Ising model on the NbO net, with J₁, J₃, J₄ and h

The infinite NbO net consists of the integer points (x, y, z) with one or two odd coordinates, with metric R² = x² + y² + z². Each site has a spin σ = ±1, and H = Σ J σᵢσⱼ − Σ h σᵢ, counting each pair once, with couplings labelled by symmetry class.

class | R² | example | pairs per site
1 | 1 | (1,0,0) to (1,1,0) | 2
3 | 3 | (1,1,0) to (0,0,1) | 4
4 | 4 | (0,1,0) to (2,1,0), a site at its midpoint | 2

Bound the ground-state energy per site, E₀, for (J₁, J₃, J₄, h) = (10, −3, 8, 2), (−4, 1, 1, 1) and (4, −1, 2, 1).

With spatial averages M = ⟨σ⟩ and C = ⟨σᵢσⱼ⟩, the energy per site is E = 2J₁C₁ + 4J₃C₃ + 2J₄C₄ − hM. An inequality that holds in every state of a small cluster can be averaged over all the cluster's symmetry images. That makes it a linear constraint on these moments in any configuration, periodic or not. Below, a, b, c, … are the values on a cluster's sites, in order, and brackets give the classes of their pairs. Each step adds a constraint that the last optimum violates, and minimizes E again. The steps were picked from a wider search, with the final certificate known.

For (10, −3, 8, 2), E = −2M + 20C₁ − 12C₃ + 16C₄. Term by term, E ≥ −50 at the moments (M, C₁, C₃, C₄) = (1, −1, 1, −1).
On the pair a (0,1,0), b (2,1,0) [in class 4], L₁ = ⟨(1−a)(1−b)⟩ = 1 − 2M + C₄ ≥ 0. It was −2 at the last optimum; now linear programming gives E ≥ −48 at (0, −1, 1, −1).
On the straight row a (0,1,0), b (1,1,0), c (2,1,0) [ab, bc in class 1; ac in 4], ⟨(a+b+c)²⟩ = 3 + 4C₁ + 2C₄ ≥ 1, as the sum is odd, so L₂ = 1 + 2C₁ + C₄ ≥ 0. It was −2; now E ≥ −28 at (0, 0, 1, −1).
On (0,1,0), (2,1,0), (1,0,1) [ac, bc in 3; ab in 4], (a+b−c)² ≥ 1 gives L₃ = 1 − 2C₃ + C₄ ≥ 0. It was −2; now E ≥ −18 at (1, −1, 1, 1).
On (1,0,0), (1,1,0) [in class 1], L₄ = ⟨(1−a)(1−b)⟩ = 1 − 2M + C₁ ≥ 0. It was −2; now E ≥ −50/3 at (1/3, −1/3, 1/3, −1/3).
On a (1,0,0), b (0,1,0), c (1,1,0), d (2,1,0), e (1,0,1), add these lines, whose means follow the arrows:
  2e − a − 3(b + c + d) → −8M
  3(bc + cd) + ac → 7C₁
  −2(be + de) → −4C₃
  3bd → 3C₄
  ab + ad − 2ce → 0, in a further class 2, with R² = 2
Over 2⁵ states the least sum is −6, so L₅ = 6 − 8M + 7C₁ − 4C₃ + 3C₄ ≥ 0. It was −4/3; now E ≥ −214/13 at (3/13, −3/13, 3/13, −7/13).
On a (1,0,−1), b (1,0,0), c (0,1,0), d (1,1,0), e (2,1,0), f (1,2,0), g (1,0,1), add:
  2(ab + bg) + bd + cd + de + df → 8C₁
  −2(ac + ae + cg + eg) → −8C₃
  3ce + 2ag + bf → 6C₄
  cf + ef − (bc + be) → 0, in class 2
Over 2⁷ states the least sum is −6, so L₆ = 3 + 4C₁ − 4C₃ + 3C₄ ≥ 0. It was −6/13; now E ≥ −16 at (0, 0, 0, −1).
The certificate is E + 16 = L₁ + 4L₂ + 3L₆ + 2(1 + C₄), in which no term is negative. From above, a search of periodic cells suggests σ = −1 only at (1,0,0), (0,1,0), (1,1,0), (0,0,1), (1,0,1), (0,1,3), with periods (2,2,0), (2,0,2), (0,2,2) (12-site cell). Per cell 12 of 24, 24 of 48 and 24 of 24 pairs are antiparallel, which matches the optimum, so E₀ = −16.
Relative to the ordering energy (a uniformly random configuration’s energy minus this one’s), 16, the gap went 213%, 200%, 75%, 13%, 4.2%, 2.9%, 0, and dropping one constraint reopens it to 4.7% (L₁), 50% (L₂) or 2.9% (L₆). For general couplings the multipliers are h/2 on L₁, J₁ + 2J₃ on L₂, −J₃ on L₆ and (2J₃ + 4J₄ − 2J₁ − h)/2 on (1 + C₄). Varying h alone, the proof holds for 0 ≤ h ≤ 6.

For (−4, 1, 1, 1), E = −M − 8C₁ + 4C₃ + 2C₄. With L₁ to L₆, E ≥ −14 at (0, 1, −1, −1).
On the sites of L₂, (a−b+c)² ≥ 1 gives L₇ = 1 − 2C₁ + C₄ ≥ 0. It was −2; now E ≥ −11 at (1, 1, −1, 1).
On (1,1,0), (0,0,1) [in class 3], L₈ = ⟨(1−a)(1−b)⟩ = 1 − 2M + C₃ ≥ 0. It was −2; now E ≥ −10 at (0, 1, −1, 1).
On the tetrahedron a (0,1,0), b (1,1,0), c (1,0,0), d (1,0,1) [ab, bc, cd in 1; da in 3], one of a = b, b = c, c = d, d ≠ a must fail. Their failure rates obey 3(1 − C₁)/2 + (1 + C₃)/2 ≥ 1, or L₉ = 2 − 3C₁ + C₃ ≥ 0. It was −2; now E ≥ −22/3 at (0, 1/3, −1, −1/3).
On the tetrahedron a (1,−1,0), b (1,1,0), c (0,0,1), d (2,0,1) [ac, ad, bc, bd in 3; ab, cd in 4], ⟨(a+b+c+d+1)²⟩ = 5 + 8M + 8C₃ + 4C₄ ≥ 1, so L₁₀ = 1 + 2M + 2C₃ + C₄ ≥ 0. It was −4/3; now E ≥ −72/11 at (2/11, 5/11, −7/11, −1/11).
On the sites of L₁₀, ⟨(a+b+c+d−1)²⟩ = 5 − 8M + 8C₃ + 4C₄ ≥ 1, so L₁₁ = 1 − 2M + 2C₃ + C₄ ≥ 0. It was −8/11; now E ≥ −6 at (0, 1/2, −1/2, 0).
On a (1,0,−1), b (1,0,0), c (0,1,0), d (1,1,0), e (2,1,0), f (1,2,0), g (0,0,1), k (1,0,1), l (2,0,1), m (0,1,1), o (2,1,1), add:
  d + k − (a + c + e + f + g + l) → −4M
  −(cm + eo + gm + lo) − 2df − 3bd − 4(cd + de + gk + kl) − 7(ab + bk) → −39C₁
  4(ac + ae + ck + ek) + dg + dl → 18C₃
  4(ak + ce) + 2gl − bf → 9C₄
  2(bg + bl + cf + ef) − 2dk − 3(bc + be) → 0, in class 2
  2af − (ag + al) → 0, in a further class 5, with R² = 5
  fg + fl − (cl + eg) → 0, in a further class 6, with R² = 6
Over 2¹¹ states the least sum is −24, so L₁₂ = 24 − 4M − 39C₁ + 18C₃ + 9C₄ ≥ 0. It was −9/2; now E ≥ −66/13 at (0, 5/13, −11/13, 9/13).
On a (0,0,−1), b (1,0,−1), c (0,1,−1), d (1,0,0), e (0,1,0), f (1,1,0), g (2,1,0), k (1,2,0), l (0,0,1), m (1,0,1), o (0,1,1), add:
  2f − (b + c + d + e + m + o) − 2(g + k) → −8M
  −2(ab + ac + lm + lo) − 4(bd + ce + dm + eo) − 5(fg + fk) − 8(df + ef) → −50C₁
  4(be + cd + do + em) + 3(bg + ck + gm + ko) → 28C₃
  4(bm + co) + 3(dk + eg) → 14C₄
  4gk + ad + ae + dl + el − 2(bf + cf + fm + fo) → 0, in class 2
  bk + cg + go + km − (am + ao + bl + cl) → 0, in class 5
Over 2¹¹ states the least sum is −32, so L₁₃ = 16 − 4M − 25C₁ + 14C₃ + 7C₄ ≥ 0. It was −8/13; now E ≥ −5 at (9/19, 11/19, −1/19, 3/19).
The certificate is E + 5 = (1/8)L₁₂ + (1/8)L₁₃. Take σ = −1 only where z ≡ 0 mod 3 (9-site cell). Per cell 4 of 18, 24 of 36 and 4 of 18 pairs are antiparallel, and the moments are (1/3, 5/9, −1/3, 5/9), so E₀ = −5.
Relative to the ordering energy, 5, the gap went 180%, 120%, 100%, 47%, 31%, 20%, 1.5%, 0, and dropping one constraint reopens it to 2.1% (L₁₂) or 1.5% (L₁₃). The simpler choice of σ = −1 only where z ≡ 0 mod 2 (6-site cell) has moments (0, 1/3, −1, 1), so the certificate's nonzero terms are L₁₂ = 2 and L₁₃ = 2/3, and it lies (1/8)·2 + (1/8)·(2/3) = 1/3 above the lower bound.

For (4, −1, 2, 1), E = −M + 8C₁ − 4C₃ + 4C₄. With L₁ to L₁₃, E ≥ −6 at (0, −1, 1/2, 1).
On the tetrahedron a (1,0,1), b (0,1,0), c (1,1,0), d (1,0,0) [bc, cd, da in 1; ab in 3], one of a = b, b ≠ c, c ≠ d, d ≠ a must fail. Their failure rates obey (1 − C₃)/2 + 3(1 + C₁)/2 ≥ 1, or L₁₄ = 2 + 3C₁ − C₃ ≥ 0. It was −3/2; now E ≥ −297/56 at (9/56, −4/7, 2/7, 1/7).
On the sites of L₆, add:
  −(b + c + e + f) − 2d → −6M
  2(ab + bd + bg + cd + de + df) → 12C₁
  −2(ac + ae + cg + eg) → −8C₃
  3ce + 2ag + bf → 6C₄
  cf + ef − (bc + be) → 0, in class 2
Over 2⁷ states the least sum is −8, so L₁₅ = 4 − 3M + 6C₁ − 4C₃ + 3C₄ ≥ 0. It was −5/8; now E ≥ −107/21 at (−1/21, −4/7, 2/7, 1/7).
On a (1,0,0), b (0,1,0), c (1,1,0), d (2,1,0), e (1,2,0), f (0,0,1), g (1,0,1), k (2,0,1), l (0,1,1), m (2,1,1), o (0,2,1), p (1,2,1), r (2,2,1), s (1,0,2), t (0,1,2), u (1,1,2), v (2,1,2), w (1,2,2), add:
  5(ac + ag + bc + bl + cd + ce + dm + ep + fg + fl + gk + gs + km + lo + lt + mr + mv + op + pr + pw + su + tu + uv + uw) → 120C₁
  −3(al + am + bg + bp + cf + ck + co + cr + dg + dp + el + em + fu + gt + gv + ku + ls + lw + ms + mw + ou + pt + pv + ru) → −72C₃
  4(ae + as + bd + bt + dv + ew + fk + fo + kr + or + sw + tv) → 48C₄
  ab + ad + af + ak + be + bf + bo + de + dk + dr + eo + er + fs + ft + ks + kv + ot + ow + rv + rw + st + sv + tw + vw − 2(cg + cl + cm + cp + gl + gm + gu + lp + lu + mp + mu + pu) → 0, in class 2
Over 2¹⁸ states the least sum is −72, so L₁₆ = 3 + 5C₁ − 3C₃ + 2C₄ ≥ 0. It was −3/7; now E ≥ −73/15 at (1/15, −2/5, 1/5, −1/5).
The certificate is E + 73/15 = (17/15)L₂ + (4/15)L₆ + (1/3)L₁₅ + (8/15)L₁₆. Take σ = −1 only at (1,0,0), (0,1,0), (3,1,0), (1,2,0), (3,2,0), (2,3,0), (0,0,1), (3,0,1), (2,1,1), (1,2,1), (0,3,1), (2,3,1), (1,0,2), (1,3,2), (0,1,3), (0,2,3), with periods (2,0,2), (0,4,0), (−2,0,4) (36-site cell). Per cell 48 of 72, 60 of 144 and 48 of 72 pairs are antiparallel, and the moments are (1/9, −1/3, 1/6, −1/3), so −73/15 ≤ E₀ ≤ −43/9. The gap, (8/15)·(1/6) = 4/45, comes from L₁₆ = 1/6. The search did not close it.
Relative to the ordering energy, 43/9, the gap went 26%, 11%, 6.6%, 1.9%, and dropping one constraint widens it to 14% (L₂), 4.7% (L₆), 5.2% (L₁₅) or 6.6% (L₁₆). The simpler choice of σ = −1 only at (0,0,−1), (1,0,0), (−1,1,0), (0,1,0), (1,3,0), (0,0,1), (1,2,1), (0,3,1), (0,1,2), (1,1,2), (0,0,3), (1,0,3), with periods (2,0,−2), (2,2,2), (2,−2,2) (24-site cell) has moments (0, −1/2, 1/6, 0), so the certificate's nonzero terms are L₆ = 1/3 and L₁₅ = 1/3, and it lies (4/15)·(1/3) + (1/3)·(1/3) = 1/5 above the lower bound.

The searches whose results were kept took 3 s.